Young-diagram inequalities for the SU(5) comb

For each n ∈ ℤ, the sites aₙ and bₙ have five states (colours), P swaps two sites, and

H = Σₙ [4 P(aₙ, aₙ₊₁) + 3 P(aₙ, bₙ)].

Bound the ground-state energy per cell, e, in exact rationals.

Bounds are rounded outwards (lower ones down, upper ones up), but values after ≈ are rounded to the nearest. The gap and percentages come from the printed bounds.

Averaged over n, let x = ⟨P(aₙ, aₙ₊₁)⟩ and y = ⟨P(aₙ, bₙ)⟩, so that e = 4x + 3y. A block here is two groups of sites, with one coupling inside each and one between them. The sum P(A) of all swaps in a group equals Σ(column − row) over the boxes of its Young diagram, which has at most five rows and is written by row lengths. The swaps across are P(A; B) = P(A ∪ B) − P(A) − P(B), and α⊗β → γ gives the diagrams of A, B and A ∪ B. A block's lowest level, averaged over its images under the lattice's symmetries, is a linear inequality on the means, and a linear program combines these.

Single bonds give x ≥ −1 and y ≥ −1, so e ≥ −4 − 3 = −7. Such blocks of three, four, five or six gain nothing in x and y alone.

Bring in the uncoupled p = ⟨P(aₙ, bₙ₊₁) + P(bₙ, aₙ₊₁)⟩/2, which must cancel in the end:
- 2P(b₁, a₂; a₁) − P(b₁, a₂) is least for [11]⊗[1] → [111], at 2(−3 + 1) − (−1) = −3, tied with [2]⊗[1] → [21], so 2x + 2y − p ≥ −3.
- P(a₁, b₁, b₂, a₃, b₃; a₂) is least for [2111]⊗[1] → [21111], at −9 + 5 = −4, so 2x + y + 2p ≥ −4.
Then e = (2/5)x + (6/5)(2x + 2y − p) + (3/5)(2x + y + 2p) ≥ −2/5 − 18/5 − 12/5 = −32/5 = −6.4. An optimal point is x = −1, y = −4/5, p = −3/5.

Bring in the uncoupled q = ⟨P(aₙ, aₙ₊₂)⟩, which must cancel in the end:
- 3P(a₁, b₂, a₃; a₂) − P(a₁, b₂, a₃) is least for [111]⊗[1] → [1111], at 3(−6 + 3) − (−3) = −6, tied with [21]⊗[1] → [211] and [3]⊗[1] → [31], so 6x + 3y − 2p − q ≥ −6.
- P(a₁, b₂, b₃, a₄; a₂, a₃) − P(a₂, a₃) is least for [1111]⊗[2] → [21111], at (−9 + 6 − 1) − 1 = −5, tied with [211]⊗[11] → [21111], [211]⊗[2] → [2211] and [22]⊗[2] → [222], so x + 2y + 2p + 2q ≥ −5.
Then e = (4/15)(2x + y + 2p) + (8/15)(6x + 3y − 2p − q) + (4/15)(x + 2y + 2p + 2q) + (3/5)y ≥ −16/15 − 16/5 − 4/3 − 3/5 = −31/5 = −6.2. An optimal point is x = −4/5, y = −1, p = −7/10, q = −2/5.

All two-group blocks of up to six among seven consecutive sites (ordered a₁, b₁, a₂, …), with 10 unknowns, give e ≥ −105/17 ≈ −6.1765 from 5 inequalities, a separate certificate that is not printed. The uncoupled p and q were picked with hindsight, by trying subsets of the means in this program's certificate.

From above, take products of antisymmetrized blocks. A swap is −1 inside one, and between blocks its mean is the chance of equal colours. Periods of 1, 2, 3, 4 and 5 cells were searched.
- Single sites, repeated every two cells: give colour 1 to a₁, b₂ and colour 2 to b₁, a₂. Then x = 0 and y = 0, so e ≤ 0.
- Pairs, repeated every two cells: antisymmetrize a₁b₁ in colours {1, 2} and a₂b₂ in colours {3, 4}. Then x = 0 and y = −1, so e ≤ −3.
- Up to five sites, repeated every four cells: antisymmetrize a₁b₁a₂b₂ in colours {1, 2, 3, 4} and a₃b₃a₄b₄ in colours {1, 2, 3, 5}. Then x = (−2×1 + 2×3/16)/4 = −13/32 and y = −1, so e ≤ −37/8 = −4.625.

Numerically, weighted clusters of 7 sites certify e ≥ −6.036 (0.2 s), and a matrix-product state of bond dimension 32 certifies e ≤ −5.363 (6 s). The gap between the rational bounds −105/17 (from all two-group blocks) and −37/8 is 1.55, about 23% of the best upper bound's depth below the infinite-temperature energy of 1.4.

The matrix-product state has x = −0.632, y = −0.945, p = −0.493 and q = 0.066 (uncertified).